Moment bounds for two spin-1 ions joined by two ligands at 95°

The cluster has eight orbitals and 12 electrons, with model parameters in eV:
- ions A and B: orbitals d₁ and d₂ at ε = −6.4; U = 5, J = 0.8
- ligands L and M: orbitals x and y at ε = −6; U = 4, J = 1.2
Each atom has Σ εᵢnᵢ + U Σ nᵢ↑nᵢ↓, plus Kanamori's (U − 5J/2)nᵢnⱼ − 2J Sᵢ·Sⱼ + J(c†ᵢ↑c†ᵢ↓cⱼ↓cⱼ↑ + h.c.) for each pair of its orbitals. The hopping −t Σσ (c†ᵢσ cⱼσ + h.c.) has t = 0.59 for A(d₁)–L(x) and A(d₁)–M(x); t = −0.59 for B(d₁)–L(x) and B(d₁)–M(x); t = 0.54 for A(d₁)–L(y), B(d₁)–L(y), A(d₁)–M(y) and B(d₁)–M(y).

E(S) is this finite model's lowest energy with total spin S, measured from −44.4 eV, the rounded minimum without hopping. Do high-degree operators on single atoms or bilinears between atoms give the better lower bound?

Bounds are rounded outwards (lower ones down, upper ones up). Gaps and percentages come from the printed numbers, and those marked ≤ are rounded up.

Writing n(s) for n electrons with spin s, the interacting atoms have these lowest energies at and near their fillings:
- A and B: 1(1/2) at −6.4; 2(0) at −8.6; 2(1) at −10.2; 3(1/2) at −8.2
- L and M: 2(0) at −9.2; 2(1) at −11.6; 3(1/2) at −12; 4(0) at −12

Without hopping, a lowest state has 2(1) on A, 4(0) on L, 4(0) on M and 2(1) on B, at −10.2 − 12 − 12 − 10.2. With it, numerical eigenvectors give E(0) ≤ −1.00051, E(1) ≤ −1.00486 and E(2) ≤ −1.01336. For certified lower bounds we minimize ⟨H⟩ over symmetric moments that make ⟨X†Y⟩ positive semidefinite for X and Y in one list for the whole cluster, in a state annihilated by Σnᵢ − 12, by the total Sᶻ − S and S⁺, and by operators that lead to an impossible sector. The list always has 1, c, c† and the bilinears within each atom.

One route adds the bilinears between atoms, which gives the D, Q and G conditions. The other makes each interacting atom's density matrix positive, and adds the spin-½ parts of its cubic operators c†cc and quintic ones c†c†ccc, with adjoints, in which just one orbital, a hopping one, appears an odd number of times. For example, with A's orbitals numbered in order, the commutator of c₁↑ with that atom's energy is −6.4c₁↑ + 5n₁↓c₁↑ + 2.6n₂↑c₁↑ + 3.4n₂↓c₁↑ − 0.8S⁻₂c₁↓ + 0.8c†₁↓c₂↓c₂↑. Spin dressing adds Sᶻc↑ + S⁻c↓, with an ion's spin and another atom's hopping electron.

constraints | moments for each S | seconds | E(0) ≥ | E(1) ≥ | E(2) ≥ | gap/|E(1)|
atomic density matrices | 111, 225, 225 | 0.8 | −1.336 | −1.331 | −1.0187 | 32%
those + cubic | 283, 569, 569 | 4.0 | −1.159 | −1.118 | −1.01342 | 11%
those + cubic + quintic | 679, 1361, 1361 | 30 | −1.125 | −1.1010 | −1.01342 | 9.6%
DQG | 289, 696, 696 | 5.0 | −1.0054 | −1.00491 | −1.01337 | ≤0.01%
DQG + atomic density matrices | 299, 713, 713 | 17 | −1.0054 | −1.00491 | −1.01337 | ≤0.01%
both routes | 811, 1737, 1737 | 90 | −1.0053 | −1.00490 | −1.01337 | ≤0.01%
both + spin dressing | 998, 2137, 2137 | 118 | −1.00132 | −1.00490 | −1.01337 | ≤0.01%

For the triplet, which hopping takes down to −1.00 eV, DQG ends within 0.05 meV, while the atomic route leaves 96.14 meV. The trial states put the triplet 8.5 meV above the quintet, and the table proves at least 8.46 meV. These are some uncertified optimal moments for S = 1, each rounded on its own, where a hop is Σσ (c†c + h.c.).

mean of | first row | with cubic | DQG | last row | trial state, symmetrized
electrons in A(d₁) | 1.000 | 1.107 | 1.161 | 1.161 | 1.161
electrons in A(d₂) | 1.331 | 1.111 | 1.000 | 1.000 | 1.000
electrons in L(x) | 1.751 | 1.878 | 1.911 | 1.911 | 1.911
electrons in L(y) | 1.917 | 1.904 | 1.927 | 1.927 | 1.927
electrons in B(d₁) | 1.000 | 1.107 | 1.161 | 1.161 | 1.161
electrons in B(d₂) | 1.331 | 1.111 | 1.000 | 1.000 | 1.000
spin squared on A | 1.586 | 1.726 | 1.798 | 1.798 | 1.798
spin squared on B | 1.586 | 1.726 | 1.798 | 1.798 | 1.798
hop A(d₁)–L(x) | 0.852 | 0.476 | 0.388 | 0.388 | 0.388
hop A(d₁)–L(y) | 0.299 | 0.403 | 0.345 | 0.345 | 0.345
hop L(x)–B(d₁) | −0.852 | −0.476 | −0.388 | −0.388 | −0.388
hop L(y)–B(d₁) | 0.299 | 0.403 | 0.345 | 0.345 | 0.345
spin product of A and B | −0.520 | −0.677 | −0.851 | −0.851 | −0.851

Scaling every hopping changes the comparison as follows, leaving out S = 2 (within 1 meV throughout).

S | factor | E(S) ≤ | with cubic | gap | DQG | gap
0 | 0.25 | −0.078197 | −0.0795 | 1.7% | −0.078252 | 0.070%
0 | 0.5 | −0.29498 | −0.3118 | 5.7% | −0.29565 | 0.23%
0 | 2 | −3.1388 | −3.689 | 18% | −3.1861 | 1.5%
0 | 4 | −11.4805 | −11.5749 | 0.82% | −11.4972 | 0.15%
1 | 0.25 | −0.078248 | −0.07912 | 1.1% | −0.078249 | ≤0.01%
1 | 0.5 | −0.29559 | −0.3071 | 3.9% | −0.29560 | ≤0.01%
1 | 2 | −3.0580 | −3.528 | 15% | −3.0791 | 0.69%
1 | 4 | −9.3930 | −9.660 | 2.8% | −9.4022 | 0.098%